A sum of squares for the cluster model in a field on a trigonal bipyramid

Each site has a spin ½ with Pauli matrices X, Y, Z, and a string is a product of these. Enclose the lowest eigenvalue E₀ of
  (a) H = −3X₁Z₂Z₃Z₄Z₅ − 3Z₁X₂Z₃Z₄Z₅ − 3Z₁Z₂X₃Z₄Z₅ − 3Z₁Z₂Z₃X₄ − 3Z₁Z₂Z₃X₅ − 3X₁ − 3X₂ − 3X₃ − X₄ − X₅
  (b) H = −X₁Z₂Z₃Z₄Z₅ − Z₁X₂Z₃Z₄Z₅ − Z₁Z₂X₃Z₄Z₅ − Z₁Z₂Z₃X₄ − Z₁Z₂Z₃X₅ − X₁ − X₂ − X₃ − X₄ − X₅

Bounds are rounded outwards (lower ones down, upper ones up). Unless stated otherwise, percentages come from the rounded numbers as printed.

(a) Giving each term its own lowest eigenvalue, E₀ ≥ −26. The aim is to write the energy as a constant plus squares A†A, whose means cannot be negative. H is unchanged by the site permutations (1 2 3), (1 2) and (4 5). Average the ground state over the group that these generate, and write ≃ between operators that then have equal means. Then H ≃ −9Z₁Z₂X₃Z₄Z₅ − 6Z₁Z₂Z₃X₄ − 9X₁ − 2X₄. In A†A, two strings with real coefficients leave a cross term only if they commute, and a relative factor i reverses that. Take
  A₁ = 3Z₂ − X₄X₅ − 2iY₁Z₂Z₃X₅ + 8Z₁Z₂Z₃ + 6iZ₁Z₂X₃Y₄Z₅
    A₁†A₁ = 114 − 6Z₂X₄X₅ + 48Z₁Z₃ − 16Z₁Z₂Z₃X₄X₅ − 32X₁X₅ − 96Y₃Y₄Z₅ ≃ 114 − 6Z₁X₄X₅ + 48Z₁Z₂ − 16Z₁Z₂Z₃X₄X₅ − 32X₁X₄ − 96Y₁Y₄Z₅
  A₂ = 10 − X₁Z₂Z₃Z₄Z₅ − 3Z₁X₂Z₃Z₄Z₅ − 3Z₁Z₂Z₃X₄ − X₁ − 3X₂ − X₅ + iY₁Z₂X₃Z₄Z₅ − iX₁Z₂Y₃Z₄Z₅ − 3Z₁Z₂Z₄Z₅ + 2Z₁Z₃Z₄Z₅
    A₂†A₂ = 145 − 20X₁Z₂Z₃Z₄Z₅ − 72Z₁X₂Z₃Z₄Z₅ − 60Z₁Z₂Z₃X₄ − 20X₁ − 72X₂ − 20X₅ − 60Z₁Z₂Z₄Z₅ + 58Z₁Z₃Z₄Z₅ + 6Y₁Y₂ + 6Y₁Y₄Z₅ + 2Z₂Z₃Z₄Z₅ + 2X₃ + 18Y₂Y₄Z₅ − 6X₁Y₂Y₃ + 6Y₁Y₂X₃ + 6Z₁Z₂Z₃X₄X₅ − 6X₁Y₃Y₄Z₅ + 6Y₁X₃Y₄Z₅ + 6X₁X₂ + 2X₁X₅ + 2Z₁Z₂X₃Z₄Z₅ + 6X₂X₅ − 6Y₁Y₂X₃Z₄Z₅ + 6X₁Y₂Y₃Z₄Z₅ − 2Y₁Z₂X₃Z₄Y₅ + 2X₁Z₂Y₃Z₄Y₅ − 2Z₁Z₃ − 6X₁X₃ − 6Y₁Y₃ − 12Z₂Z₃ ≃ 145 − 90Z₁Z₂X₃Z₄Z₅ − 60Z₁Z₂Z₃X₄ − 90X₁ − 20X₄ + 24Y₁Y₄Z₅ + 6Z₁Z₂Z₃X₄X₅ + 8X₁X₄ − 14Z₁Z₂
Let W = A₁†A₁ + 4A₂†A₂, and compare it with the energy term by term:
operator | coefficient in W | in 40H
Z₁Z₂X₃Z₄Z₅ | 4·(−90) = −360 | −360
Z₁Z₂Z₃X₄ | 4·(−60) = −240 | −240
X₁ | 4·(−90) = −360 | −360
X₄ | 4·(−20) = −80 | −80
Z₁X₄X₅ | −6 | 0
Z₁Z₂ | 48 + 4·(−14) = −8 | 0
Z₁Z₂Z₃X₄X₅ | −16 + 4·6 = 8 | 0
X₁X₄ | −32 + 4·8 = 0 | 0
Y₁Y₄Z₅ | −96 + 4·24 = 0 | 0
1 | 114 + 4·145 = 694 | 0
So 40H ≃ W − 694 + 6Z₁X₄X₅ + 8Z₁Z₂ − 8Z₁Z₂Z₃X₄X₅. As ⟨W⟩ ≥ 0 and no string's mean exceeds 1 in size, E₀ ≥ (−694 − 6 − 8 − 8)/40 = −179/10 = −17.9.

For an upper bound, start from the state with Z₁Z₂Z₃X₄ = Z₁Z₂Z₃X₅ = Z₁Z₂X₃Z₄Z₅ = Z₁X₂Z₃Z₄Z₅ = X₁Z₂Z₃Z₄Z₅ = 1. With c = cos θ and s = sin θ, U = exp(iθG/2) has U†PU = cP + i·sPG if P anticommutes with G. Apply U in turn for
  G = Z₁Z₂Y₃X₅, c₁ = 24/25, s₁ = −7/25
  G = Z₁Y₂X₃Z₄Z₅, c₂ = 24/25, s₂ = −7/25
  G = Y₁Z₂X₃Z₄Z₅, c₃ = 24/25, s₃ = −7/25
  G = Z₁Z₂X₃Z₄Y₅, c₄ = 40/41, s₄ = −9/41
Only products of the fixed strings have nonzero means in the starting state, so ⟨X₁Z₂Z₃Z₄Z₅⟩ = c₁c₂c₄ = 4608/5125, ⟨Z₁X₂Z₃Z₄Z₅⟩ = c₁c₃c₄ = 4608/5125, ⟨Z₁Z₂X₃Z₄Z₅⟩ = c₂c₃c₄ = 4608/5125, ⟨Z₁Z₂Z₃X₄⟩ = ⟨Z₁Z₂Z₃X₅⟩ = c₁c₂c₃ = 13824/15625, ⟨X₁⟩ = −c₂s₃c₄ = 1344/5125, ⟨X₂⟩ = −s₂c₃c₄ = 1344/5125, ⟨X₃⟩ = −s₁ = 7/25, ⟨X₄⟩ = ⟨X₅⟩ = −c₂c₃s₄ = 5184/25625. This gives ⟨H⟩ = −3·(4608/5125) − 3·(4608/5125) − 3·(4608/5125) − 3·(13824/15625) − 3·(13824/15625) − 3·(1344/5125) − 3·(1344/5125) − 3·(7/25) − 5184/25625 − 5184/25625 ≤ −16.2185.

Hence −17.9 ≤ E₀ ≤ −16.2185, a gap of 10% of the trial energy's depth below the spectrum's mean (at 0). Numerically (uncertified) E₀ ≈ −16.5481, so the lower bound has 80% of the slack. Of the unrounded lower bound's slack in the ground state, in shares rounded to add up, the squares in turn hold 27%, 39%, and the leftover terms 34%.

(b) Term by term, E₀ ≥ −10. Average as before. Then H ≃ −3Z₁Z₂X₃Z₄Z₅ − 2Z₁Z₂Z₃X₄ − 3X₁ − 2X₄. Take
  A₁ = 8 − 9X₅ − 4iY₁Z₂Z₃X₄ + 4iZ₁Y₂Z₃X₄ − Y₁Z₄Y₅ − Y₂Z₄Y₅ − 4iZ₁Z₂X₃Z₄Y₅ − 2Z₂Z₃Z₄Z₅
    A₁†A₁ = 199 − 144X₅ − 16Y₁Z₄Y₅ − 16Y₂Z₄Y₅ − 32Z₂Z₃Z₄Z₅ − 72Z₁Z₂X₃Z₄Z₅ − 32X₁X₂ − 8Z₂Z₃Y₄Y₅ − 16Y₁Y₄Z₅ + 8Z₁Z₃Y₄Y₅ + 2Y₁Y₂ − 8X₁Z₂X₃ − 8Z₁X₂X₃ − 4X₂Z₃X₅ ≃ 199 − 144X₄ − 48Y₁Y₄Z₅ − 32Z₁Z₂Z₄Z₅ − 72Z₁Z₂X₃Z₄Z₅ − 32X₁X₂ + 2Y₁Y₂ − 16Z₁X₂X₃ − 4Z₁X₂X₄
  A₂ = 9Z₁X₂Z₃Z₄Z₅ − 2Y₁Y₂ − 2Y₂Y₃ + Z₁Z₂Z₃ − 4Y₂Y₄Z₅ − 4iZ₁X₂Y₃Z₄Z₅ − Z₁Z₂Z₄Z₅ − 2Z₁Z₃Z₄Z₅ + Z₂Z₃Z₄Z₅
    A₂†A₂ = 128 − 36X₁Z₂Z₃Z₄Z₅ − 36Z₁Z₂X₃Z₄Z₅ − 72Z₁Z₂Z₃X₄ − 72X₃ − 36X₂ + 8Y₁Y₃ + 4X₁X₂Z₃ + 16Y₁Y₄Z₅ − 4X₁X₂Z₄Z₅ + 4Z₁X₂X₃ + 16Y₃Y₄Z₅ + 16Z₁Z₂Z₄Z₅ + 4X₂X₃Z₄Z₅ − 2Z₃Z₄Z₅ − 4Z₂Z₄Z₅ + 2Z₁Z₄Z₅ − 8Z₁X₂X₄ + 8X₂Z₃X₄ − 8Y₂Y₃ + 16X₂X₃ + 4Z₂Z₃ − 2Z₁Z₃ − 4Z₁Z₂ ≃ 128 − 72Z₁Z₂X₃Z₄Z₅ − 72Z₁Z₂Z₃X₄ − 108X₁ + 8Z₁X₂X₃ + 32Y₁Y₄Z₅ + 16Z₁Z₂Z₄Z₅ − 4Z₁Z₄Z₅ + 16X₁X₂ − 2Z₁Z₂
Let W = A₁†A₁ + 2A₂†A₂:
operator | in W | in 72H
Z₁Z₂X₃Z₄Z₅ | −72 + 2·(−72) = −216 | −216
Z₁Z₂Z₃X₄ | 2·(−72) = −144 | −144
X₁ | 2·(−108) = −216 | −216
X₄ | −144 | −144
Y₁Y₄Z₅ | −48 + 2·32 = 16 | 0
Z₁Z₂Z₄Z₅ | −32 + 2·16 = 0 | 0
X₁X₂ | −32 + 2·16 = 0 | 0
Y₁Y₂ | 2 | 0
Z₁X₂X₃ | −16 + 2·8 = 0 | 0
Z₁X₂X₄ | −4 | 0
Z₁Z₄Z₅ | 2·(−4) = −8 | 0
Z₁Z₂ | 2·(−2) = −4 | 0
1 | 199 + 2·128 = 455 | 0
So 72H ≃ W − 455 − 16Y₁Y₄Z₅ − 2Y₁Y₂ + 4Z₁X₂X₄ + 8Z₁Z₄Z₅ + 4Z₁Z₂. Thus E₀ ≥ (−455 − 16 − 2 − 4 − 8 − 4)/72 = −163/24 ≥ −6.7917.

For an upper bound, start from the state with Z₁Z₂Z₃X₄ = Z₁Z₂Z₃X₅ = Z₁Z₂X₃Z₄Z₅ = Z₁X₂Z₃Z₄Z₅ = X₁Z₂Z₃Z₄Z₅ = 1. Apply U in turn for
  G = Z₁X₂Z₃Y₄Z₅, c₁ = 4/5, s₁ = −3/5
  G = Z₁Z₂Y₃X₅, c₂ = 24/25, s₂ = −7/25
  G = Y₁Z₂Z₃X₅, c₃ = 24/25, s₃ = −7/25
  G = Z₁Y₂Z₃X₅, c₄ = 24/25, s₄ = −7/25
Then ⟨X₁Z₂Z₃Z₄Z₅⟩ = c₁c₂c₄ = 2304/3125, ⟨Z₁X₂Z₃Z₄Z₅⟩ = c₁c₂c₃ = 2304/3125, ⟨Z₁Z₂X₃Z₄Z₅⟩ = c₁c₃c₄ = 2304/3125, ⟨Z₁Z₂Z₃X₄⟩ = ⟨Z₁Z₂Z₃X₅⟩ = c₂c₃c₄ = 13824/15625, ⟨X₁⟩ = −c₂s₃c₄ = 4032/15625, ⟨X₂⟩ = −c₂c₃s₄ = 4032/15625, ⟨X₃⟩ = −s₂c₃c₄ = 4032/15625, ⟨X₄⟩ = ⟨X₅⟩ = −s₁ = 3/5. This gives ⟨H⟩ = −2304/3125 − 2304/3125 − 2304/3125 − 13824/15625 − 13824/15625 − 4032/15625 − 4032/15625 − 4032/15625 − 3/5 − 3/5 ≤ −5.9554.

Hence −6.7917 ≤ E₀ ≤ −5.9554, a gap of 14% of the trial energy's depth below the spectrum's mean (at 0). Numerically E₀ ≈ −6.2520, so the lower bound has 65% of the slack. The squares hold 28%, 17%, and the leftover terms 55%.